Exactly solvable pieces for the spin-3/2 Heisenberg model on a bond-depleted face-centred cubic lattice, J = (1, 1, −3/4)

Spins 3/2 sit on an infinite face-centred cubic lattice with 1/6 of its bonds removed. Its 3D cell has four sites (A1 to A4), and A2(−1,0,0) is A2 shifted by (−1,0,0) cells. Each cell's 20 bonds form three symmetry classes:
class 1, J₁ = 1: A1–A2, A1–A2(−1,0,0), A1–A2(0,1,0), A1–A2(−1,1,0), A3–A4, A3–A4(1,0,0), A3–A4(0,−1,0), A3–A4(1,−1,0) (making sheets)
class 2, J₂ = 1: A1–A3, A1–A3(−1,1,0), A2–A4(1,0,1), A2–A4(0,−1,1) (making chains)
class 3, J₃ = −3/4: A1–A1(1,0,0), A1–A1(0,1,0), A2–A2(1,0,0), A2–A2(0,1,0), A3–A3(1,0,0), A3–A3(0,1,0), A4–A4(1,0,0), A4–A4(0,1,0) (making sheets)
H = Σ J Sᵢ·Sⱼ counts each bond once, with ħ = 1. Bound the ground-state energy per site, e.

Decimal bounds are rounded outwards (lower ones down, upper ones up). Gaps and percentages come from the printed numbers.

Let cₖ be the mean of ⟨S·S⟩ over class k. The classes have 2, 1 and 2 bonds per site, so e = 2c₁ + c₂ − (3/2)c₃. An operator inequality on a small piece, averaged over its symmetry copies, constrains c₁, c₂ and c₃ in any state. Minimizing e under such constraints gives a lower bound. A piece's sites are numbered as listed, and a sum of spins shares its letter with its quantum number.

Single bonds allow −15/4 ≤ c₁, c₂, c₃ ≤ 9/4, so e ≥ −117/8, with the optimum c = (−15/4, −15/4, 9/4).

Stars.
(a) On the six-arm star {A1, A2, A3, A2(−1,0,0), A2(0,1,0), A2(−1,1,0), A3(−1,1,0)}, K = S₂+…+S₇ and T = S₁+K give S₁·K = (1/2)T(T+1) − (1/2)K(K+1) − 15/8, with minimum −15 at (K, T) = (9, 15/2) (next −27/2 at (8, 13/2), then −12 at (7, 11/2)). Its bonds 1–2, 1–4, 1–5, 1–6 (class 1) and 1–3, 1–7 (class 2) give 4c₁ + 2c₂ ≥ −15, which the last optimum's −45/2 violates.
By c₃ ≤ 9/4 and (a), e = (3/2)(−c₃) + (1/2)(4c₁ + 2c₂) ≥ −27/8 − 15/2 = −87/8, now at c = (−21/8, −9/4, 9/4).

Simplices.
(b) On the tetrahedron {A1, A2, A1(1,0,0), A2(0,1,0)}, T = S₁+S₂+S₃+S₄ gives S₁·S₂ + S₁·S₃ + S₁·S₄ + S₂·S₃ + S₂·S₄ + S₃·S₄ = (1/2)T(T+1) − 15/2, with minimum −15/2 at T = 0 (next −13/2 at 1, then −9/2 at 2). Its bonds 1–2, 1–4, 2–3, 3–4 (class 1) and 1–3, 2–4 (class 3) give 4c₁ + 2c₃ ≥ −15/2, which the last optimum's −6 satisfies.
They gain nothing, as c = (−21/8, −9/4, 9/4) still satisfies the one inequality kept for these pieces.

Complete multipartite pieces.
(c) On the square {A1, A4, A3, A3(−1,1,0)} (opposite corners first), K = S₁+S₂, L = S₃+S₄ and T = K+L give K·L = (1/2)T(T+1) − (1/2)L(L+1) − (1/2)K(K+1), with minimum −12 at (K, L, T) = (3, 3, 0) (next −11 at (3, 3, 1)). Its bonds 2–3, 2–4 (class 1) and 1–3, 1–4 (class 2) give 2c₁ + 2c₂ ≥ −12, which the last optimum's −39/4 satisfies.
They gain nothing, as c = (−21/8, −9/4, 9/4) still satisfies all 9 inequalities kept for these pieces. The others aren't listed here.

Pieces with weighted inner bonds gain nothing, as c = (−21/8, −9/4, 9/4) still satisfies all 215 inequalities kept for these pieces, which aren't listed here.

Trial states give upper bounds.
Put A2 and A3 down and A1 and A4 up in every cell. Then 8 of 8, 4 of 4 and 0 of 8 bonds are antiparallel, so c = (−9/4, −9/4, 9/4) and e ≤ −81/8 = −10.125.
On each antiparallel bond, with i up and j down, now apply exp(−2iθ SˣᵢSʸⱼ), and write s = sin θ, u = cos θ. These gates commute, and a partner of spin S shortens a site's mean spin by u^(2S). Summing 2S over a site's partners gives m = 18. With g = uᵐ⁻¹, a gated bond's ⟨S·S⟩ is multiplied by gᵢgⱼ + s(gᵢ + gⱼ), and any other's by u^(2S) for each partner that its ends don't share:
  c₁ = −(9/4)u³⁴ − (9/2)su¹⁷
  c₂ = −(9/4)u³⁴ − (9/2)su¹⁷
  c₃ = (9/4)u²⁴
At s = 0.04, c ≈ (−2.3671, −2.3671, 2.2072) and e ≤ −10.4121.

Each row keeps the pieces above it, except in the last column. Gaps run from the exact fractions above to the −10.4121 of the gated state, relative to its magnitude.
pieces added | inequalities kept for these pieces (the strongest for each left side) | e ≥ | gap | e ≥ from these and single bonds
single bonds | 6 | −14.6250 | 40% | −14.6250
stars | 21 | −10.8750 | 4.4% | −10.8750
simplices | 1 | −10.8750 | 4.4% | −13.1250
complete multipartite pieces | 9 | −10.8750 | 4.4% | −12.3750
pieces with weighted inner bonds | 215 | −10.8750 | 4.4% | −10.8750
The last column also rests on:
  4c₁ ≥ −12, from equal weights on the square {A1, A1(1,0,0), A2, A2(0,1,0)} (opposite corners first)
  8c₁ + 4c₂ + 2c₃ ≥ −51/2, from weights 2 (1–2, 1–3, 1–4, 1–5, 1–6, 1–7) and 1 (4–5, 6–7) on the 7-site piece {A1, A3, A3(−1,1,0), A2, A2(0,1,0), A2(−1,0,0), A2(−1,1,0)}
  for simplices, e = c₂ + (5/2)(−c₃) + (1/2)(4c₁ + 2c₃) ≥ −15/4 − 45/8 − 15/4 = −105/8
  for complete multipartite pieces, e = (3/2)(−c₃) + (1/2)(2c₁ + 2c₂) + (1/4)(4c₁) ≥ −27/8 − 6 − 3 = −99/8
  for pieces with weighted inner bonds, e = 2(−c₃) + (1/4)(8c₁ + 4c₂ + 2c₃) ≥ −9/2 − 51/8 = −87/8
Of the inequalities kept in all rows together, 241 aren't printed above, as no bound in the table needs them.

So −10.8750 ≤ e ≤ −10.4121. The gated state leaves slack 0.0428 in c₃ ≤ 9/4 and 0.7974 in (a). Multiplied by 3/2 and 1/2, that is 14% and 86% of the gap of 0.4629. With e ≤ −10.4121, single bonds and the lettered inequalities force −3.000 ≤ c₁ ≤ −1.643; c₂ ≤ −1.037; c₃ ≥ 1.941.